An entropy bound for a polygonal well

(a) A particle in the plane has H = −∇² + N² (ħ²/2m = 1), where N = max[|x − 2y|, |2x + 2y|, |2x + 3y|, |3y|]. Enclose its lowest energy E₀.
(b) As in (a), with N = max[|y − 3x|, |−2x − 3y|, |−3y|].
(c) As in (a), with N = max[|y − 4x|, |−2x − 3y|, |−3y|].

Bounds are rounded outwards (lower ones down, upper ones up). Percentage gaps come from the rounded numbers as printed.

(a) Cut the polygon N ≤ 1 into triangles from the origin, which come in opposite pairs. Half of the polygon's sides are
  x − 2y = 1 from (1/3, −1/3) to (2/3, −1/6): area 1/12, |∇N|² = 5
  2x + 2y = 1 from (2/3, −1/6) to (1/2, 0): area 1/24, |∇N|² = 8
  2x + 3y = 1 from (1/2, 0) to (0, 1/3): area 1/12, |∇N|² = 13
  3y = 1 from (0, 1/3) to (−1/3, 1/3): area 1/18, |∇N|² = 9
So its area is A = 2(1/12 + 1/24 + 1/12 + 1/18) = 19/36, and |∇N|² has the mean μ = 2(5/12 + 1/3 + 13/12 + 1/2)/(19/36) = 168/19.

The logarithmic Sobolev inequality and Gibbs's principle give βE₀ ≥ 2 + ln(πβ/Z) for every β > 0, where Z = ∫exp(−βN²) = A/β. The best β makes the right side 2. The logarithmic Sobolev bound is E₀ ≥ 2√(π/A) = 2√(36π/19) = 12√19·√π/19 > 4.87.

A maximum exceeds an average, so N² ≥ (2/3)(2x + 3y)² + (1/3)(3y)² = 8x²/3 + 8xy + 9y². With that oscillator's matrix M, E₀ ≥ √(tr M + 2√det M) = √(35/3 + 2√8) = √(35/3 + 4√2) > 4.16, which is worse.

The state exp(−aN²/2) has the energy μa + 1/a. The best width of the trial state gives E₀ ≤ 2√μ = 2√(168/19) = 4√798/19 < 5.95.

So 4.87 ≤ E₀ ≤ 5.95, a gap of 18% of the upper bound. A grid gives about 5.27 (uncertified).

(b) Half of the polygon's sides are
  y − 3x = 1 from (−2/9, 1/3) to (−4/11, −1/11): area 7/99, |∇N|² = 10
  −2x − 3y = 1 from (−4/11, −1/11) to (0, −1/3): area 2/33, |∇N|² = 13
  −3y = 1 from (0, −1/3) to (2/9, −1/3): area 1/27, |∇N|² = 9
So its area is A = 2(7/99 + 2/33 + 1/27) = 100/297, and |∇N|² has the mean μ = 2(70/99 + 26/33 + 1/3)/(100/297) = 543/50.

The logarithmic Sobolev bound is E₀ ≥ 2√(π/A) = 2√(297π/100) = 3√33·√π/5 > 6.10.

A maximum exceeds an average, so N² ≥ (1/2)(y − 3x)² + (1/2)(−2x − 3y)² = 13x²/2 + 3xy + 5y². With that oscillator's matrix M, E₀ ≥ √(tr M + 2√det M) = √(23/2 + 2√(121/4)) = 3√10/2 > 4.74, which is worse.

The best width of the trial state gives E₀ ≤ 2√μ = 2√(543/50) = √1086/5 < 6.60.

So 6.10 ≤ E₀ ≤ 6.60, a gap of 7.6% of the upper bound. A grid gives about 6.18 (uncertified).

(c) Half of the polygon's sides are
  y − 4x = 1 from (−1/6, 1/3) to (−2/7, −1/7): area 5/84, |∇N|² = 17
  −2x − 3y = 1 from (−2/7, −1/7) to (0, −1/3): area 1/21, |∇N|² = 13
  −3y = 1 from (0, −1/3) to (1/6, −1/3): area 1/36, |∇N|² = 9
So its area is A = 2(5/84 + 1/21 + 1/36) = 17/63, and |∇N|² has the mean μ = 2(85/84 + 13/21 + 1/4)/(17/63) = 237/17.

The logarithmic Sobolev bound is E₀ ≥ 2√(π/A) = 2√(63π/17) = 6√119·√π/17 > 6.82.

A maximum exceeds an average, so N² ≥ (1/2)(y − 4x)² + (1/2)(−2x − 3y)² = 10x² + 2xy + 5y². With that oscillator's matrix M, E₀ ≥ √(tr M + 2√det M) = √(15 + 2√49) = √29 > 5.38, which is worse.

The best width of the trial state gives E₀ ≤ 2√μ = 2√(237/17) = 2√4029/17 < 7.47.

So 6.82 ≤ E₀ ≤ 7.47, a gap of 8.7% of the upper bound. A grid gives about 6.94 (uncertified).